A particle in an undecomino with one partition

A B · ·
C D · ·
E F G H
I J K ·

A to K are unit squares. A wall of zero thickness stands between A and B. Bound the lowest eigenvalue λ of the continuum −∇² in the lettered region, with ψ = 0 on its walls. Where is the coarse lower bound's slack?

Bounds are rounded outwards (lower ones down, upper ones up). Gaps come from the printed bounds.

Enlarging the region lowers λ, so the enclosing 4×4 box gives λ ≥ π²(1/16 + 1/16) ≥ 1.233. Rounding it into a disc of the same area 11 also lowers it (Faber–Krahn), so λ ≥ 2.4048²π/11 ≥ 1.651. Along a wall-to-wall chord of length ℓ, the kinetic energy is at least π²/ℓ² per unit probability. Summed over the axis-parallel chords through a point, 1/ℓ² is 1/16 + 1/16 = 1/8 in E and F; 1/16 + 1/9 = 25/144 in I and J; 1/16 + 1/4 = 5/16 in C, D and G; 1/9 + 1/4 = 13/36 in K; 1/16 + 1 = 17/16 in A, B and H. So λ ≥ π²/8 ≥ 1.233.

The inscribed 2×3 rectangle CDEFIJ gives λ ≤ 13π²/36 ≤ 3.565. A better trial state mixes the normalized ground states of four rectangles, each extended by zero: u₁ on CDEFIJ (2×3, level 3.565), u₂ on EFGIJK (3×2, level 3.565), u₃ on BDFJ (1×4, level 10.49) and u₄ on EFGH (4×1, level 10.49). Where they overlap, (∫uᵢuⱼ, ∫∇uᵢ·∇uⱼ) is (0.656, 1.44) for u₁u₂; (0.534, 1.65) for u₁u₃ and u₂u₄; (0.429, 0.737) for u₁u₄ and u₂u₃; (0.335, 0.415) for u₃u₄. These are rounded to the safe side, and ψ = 10u₁ + 10u₂ + u₃ + u₄ has ∫ψ² ≥ 372.39 and ∫|∇ψ|² ≤ 1118.29, so λ ≤ 3.004.

Hersch's method gives each shared edge its own number p, and adds p∫ψ² over that edge to the energy on one side and −p∫ψ² on the other, which changes nothing in total. Each square then separates into intervals with these Robin coefficients at their ends (∞ at walls), and λ is at least the lowest square's level. The table gives each interval's two coefficients and its ground state, with rounded constants and coordinates measured within the square, and adds up the exact levels, each rounded down.

square | x ends: ground state | y ends: ground state | level ≥
A | (∞, ∞): sin(πx) | (−2.7, ∞): sinh(2.67(1−y)) | 9.869 − 7.153 = 2.716
B | (∞, ∞): sin(πx) | (−2.7, ∞): sinh(2.67(1−y)) | 9.869 − 7.153 = 2.716
C | (∞, −0.2): sin(1.43x) | (−0.5, 2.7): sin(0.695(1−y) + 0.25) | 2.050 + 0.483 = 2.533
D | (0.2, ∞): sin(1.69(1−x)) | (−0.9, 2.7): sinh(0.631(1−y) + 0.24) | 2.851 − 0.398 = 2.453
E | (∞, −0.4): sin(1.26x) | (0.5, 0.5): cos(0.960y − 0.48) | 1.598 + 0.921 = 2.519
F | (0.4, 1.1): cos(1.12x − 0.34) | (0.5, 0.9): cos(1.11y − 0.42) | 1.253 + 1.225 = 2.478
G | (−1.1, 2.7): sinh(0.955(1−x) + 0.37) | (0.5, ∞): sin(1.84(1−y)) | −0.912 + 3.373 = 2.461
H | (−2.7, ∞): sinh(2.67(1−x)) | (∞, ∞): sin(πy) | −7.153 + 9.869 = 2.716
I | (∞, −0.6): sin(1.05x) | (∞, −0.5): sin(1.17y) | 1.108 + 1.358 = 2.466
J | (0.6, 0.6): cos(1.04x − 0.52) | (∞, −0.5): sin(1.17y) | 1.089 + 1.358 = 2.447
K | (−0.6, ∞): sin(1.05(1−x)) | (∞, −0.5): sin(1.17y) | 1.108 + 1.358 = 2.466

Hence λ ≥ 2.447, set by J. Subdividing tightens this. Each row below uses the optimal p on its grid for the lower bound, and Rayleigh–Ritz with piecewise biquadratic functions for the upper one. Graded parts grow as 1:3:5:… from both ends.

parts per side | numbers p | functions | lower | upper | gap/upper | time
1 | 13 | 27 | 2.484 | 2.680 | 7.3% | 5 ms
2 equal | 70 | 141 | 2.546 | 2.653 | 4.0% | 10 ms
4 equal | 316 | 633 | 2.589 | 2.643 | 2.0% | 30 ms
8 equal | 1336 | 2673 | 2.613 | 2.638 | 0.95% | 0.1 s
8 graded | 1336 | 2673 | 2.623 | 2.636 | 0.49% | 90 ms
16 graded | 5488 | 10977 | 2.6309 | 2.6345 | 0.14% | 0.5 s

The certificate's 2.447 closes 81% of the gap between Faber–Krahn's 1.651 and the upper bound 2.6345.

With undivided squares, the best p makes all 11 levels equal, and their Lagrange multipliers act as probabilities. On the best trial state the 11 inequalities have a total slack of 2.6345 − 2.484 ≈ 0.15. The shares, uncertified, are:

square | multiplier | trial probability | slack
F | 35.6% | 35.6% | 56.3%
E | 15.4% | 17.0% | 1.9%
J | 14.5% | 16.1% | 1.7%
D | 9.2% | 7.7% | 13.0%
G | 7.6% | 6.6% | 12.0%
I | 4.9% | 6.1% | 0.1%
C | 7.3% | 6.1% | 8.4%
K | 4.9% | 4.5% | 1.5%
B, A (each) | 0.2% | 0.1% | 2.1%
H | 0.2% | 0.1% | 0.9%